Temple's bound for He₂H⁴⁺ as a bent triatomic

Nuclei 1–3, of charges 2, 1, 2, are fixed in the xy plane with R₁₂ = 2.5, R₂₃ = 2.5 and an angle of 90° at 2, which the x axis bisects. An electron in ℝ³, at distances r₁, r₂, r₃ from them, has H = −½Δ − 2/r₁ − 1/r₂ − 2/r₃ in atomic units. We enclose its ground energy E from a trial function's mean ⟨H⟩ and variance σ².

Bounds are rounded outwards (lower ones down, upper ones up), and gaps come from the printed numbers. Each basis's ⟨H⟩ and Eckart's numerator are rounded up, and ρ and Eckart's denominator down.

The point group C₂v makes the sites within {1,3} equivalent. The distances, which the sums use unrounded, are
site | to 1 | to 2 | to 3 | others' charge/distance, summed | ⟨H⟩ in its 1s orbital
1 | 0 | 2.5 | 3.54 | 0.966 | −2.97
2 | 2.5 | 0 | 2.5 | 1.60 | −2.06

The ground state has no node, so the group leaves it unchanged, and all trial functions below are invariant too. If ρ is at most the next level of that symmetry, then ⟨(H−E)(H−ρ)⟩ ≥ 0, so E ≥ ⟨H⟩ − σ²/(ρ − ⟨H⟩) once ⟨H⟩ < ρ. Birman–Schwinger with N Sturmian shells on each of the 3 sites and a bounded tail certifies these floors under the first three such levels:
N | lowest | second | third | time
2 | −4.51 | −2.76 | −2.14 | 10 ms
4 | −3.44 | −2.15 | −1.65 | 10 ms
6 | −3.17 | −2.08 | −1.58 | 20 ms
8 | −3.08 | −2.05 | −1.56 | 50 ms
12 | −3.04 | −2.04 | −1.55 | 0.3 s
17 | −3.017 | −2.028 | −1.546 | 3.6 s
So take ρ = −2.03.

As a first trial function u, add up
2e^(−0.3rᵢ²) + 10e^(−1.5rᵢ²) + 9e^(−10rᵢ²) for i = 1,3.
With T = −½Δ and V = T − H, normalized u has ⟨T⟩ = 1.721, ⟨V⟩ = 4.679, ‖Tu‖² = 12.04, 2⟨Tu,Vu⟩ = 34.53 and ⟨V²⟩ = 34.79. So ⟨H⟩ is in [−2.958, −2.957] and σ² = ‖Hu‖² − ⟨H⟩² ≈ 12.04 − 34.53 + 34.79 − 8.75, from unrounded integrals, is at most 3.56, which gives E ≥ −2.958 − 3.56/0.927 ≥ −6.80.

Now give each site Gaussians with exponents 0.08×2.5ʲ, j = 0–31 for s, 1–10 for p, 1–6 for d and 2–4 for f, and keep their combinations of that symmetry; the interval integrals take 1.2 s. Temple uses the Ritz vector, and Lehmann's bound is Temple's maximized over the basis, which grows in j or in angular momentum, whichever gives the smaller σ². The split is the percentage of σ² within 0.06 of a site, from 0.06 to 0.6, and beyond 0.6 (uncertified).
basis | size | ⟨H⟩ | σ² ≤ | split | Temple | Lehmann | its gap/(−E)
s, j≤3 | 8 | −2.788 | 3.57 | 36/54/10 | −7.50 | −5.18 | 80%
s, j≤6 | 14 | −2.984 | 2.99 | 85/14/1 | −6.12 | −4.40 | 47%
s, j≤10 | 22 | −2.990 | 0.633 | 94/2/4 | −3.65 | −3.50 | 17%
s, j≤15 | 32 | −2.9905 | 0.0933 | 68/4/28 | −3.088 | −3.083 | 3.1%
s, j≤20 | 42 | −2.9905 | 0.0365 | 19/10/71 | −3.029 | −3.019 | 0.95%
sp, j≤20 | 72 | −3.00486 | 0.00961 | 65/2/33 | −3.0148 | −3.0141 | 0.31%
sp, j≤25 | 82 | −3.00486 | 0.00402 | 17/4/79 | −3.0090 | −3.0077 | 0.094%
spd, j≤25 | 112 | −3.005744 | 0.000964 | 66/2/32 | −3.00674 | −3.00670 | 0.032%
spd, j≤31 | 124 | −3.005744 | 0.000372 | 12/4/84 | −3.00613 | −3.00609 | 0.012%
spdf, j≤31 | 142 | −3.005791 | 0.000123 | 35/9/56 | −3.00592 | −3.00591 | 0.0040%
In the last row Temple's bound is 0.000123/0.976 ≈ 0.00013 under ⟨H⟩, and beats the Sturmian floor −3.017.

Raising the top exponent from 763 to 74506 divides σ² by 6.8 and lifts Temple's bound by 0.56, while the unrounded ⟨H⟩ moves by 3×10⁻⁵. A missing cusp costs variance in proportion to (charge × ψ)² at the site. The best ψ has |ψ| = 1.1 at {1,3} and |ψ| = 0.081 at {2}, which, counting every site, predicts shares of 100% and <1%; within 0.06 of the sites, the row s, j≤10 has 100% and <1%. In the row s, j≤6, Lehmann's vector cuts Temple's error, measured from −3.005791, 2.2-fold although only 52% of it is the wanted state; 39% is the last row's second Ritz state, at −2.02.

Leaving out some of the 142 functions moves the two unrounded bounds as follows:
left out | ⟨H⟩ rises by | Lehmann falls by
j>10 | 2.9×10⁻⁵ | 0.16
exponents up to 0.2 | 0.00049 | 0.00061
p | 0.0085 | 0.0035
d | 0.00076 | 0.00084
f | 4.8×10⁻⁵ | 0.00018
those on {1,3} | 0.61 | 0.38
those on {2} | 0.0013 | 0.00060

With ρ = −2.76 from N = 2, Temple's last gap would be 0.00050 in place of 0.00013. Ignoring symmetry, ρ couldn't exceed the first excited level, about −2.9557 (uncertified), which would widen the gap at least 19-fold. Lehmann's method with two levels under ρ = −1.55 gives E ≥ −3.00587. Its floor for the second level of this symmetry, with the second Ritz value, puts that level in [−2.02421, −2.02395], which is [0.98158, 0.98192] above E. By Eckart's inequality, at most (⟨H⟩ − E)/(ρ − E) ≤ 7.9×10⁻⁵/0.975 ≤ 8.2×10⁻⁵ of the last Ritz vector's squared norm lies outside the true state. Altogether −3.00587 ≤ E ≤ −3.005791.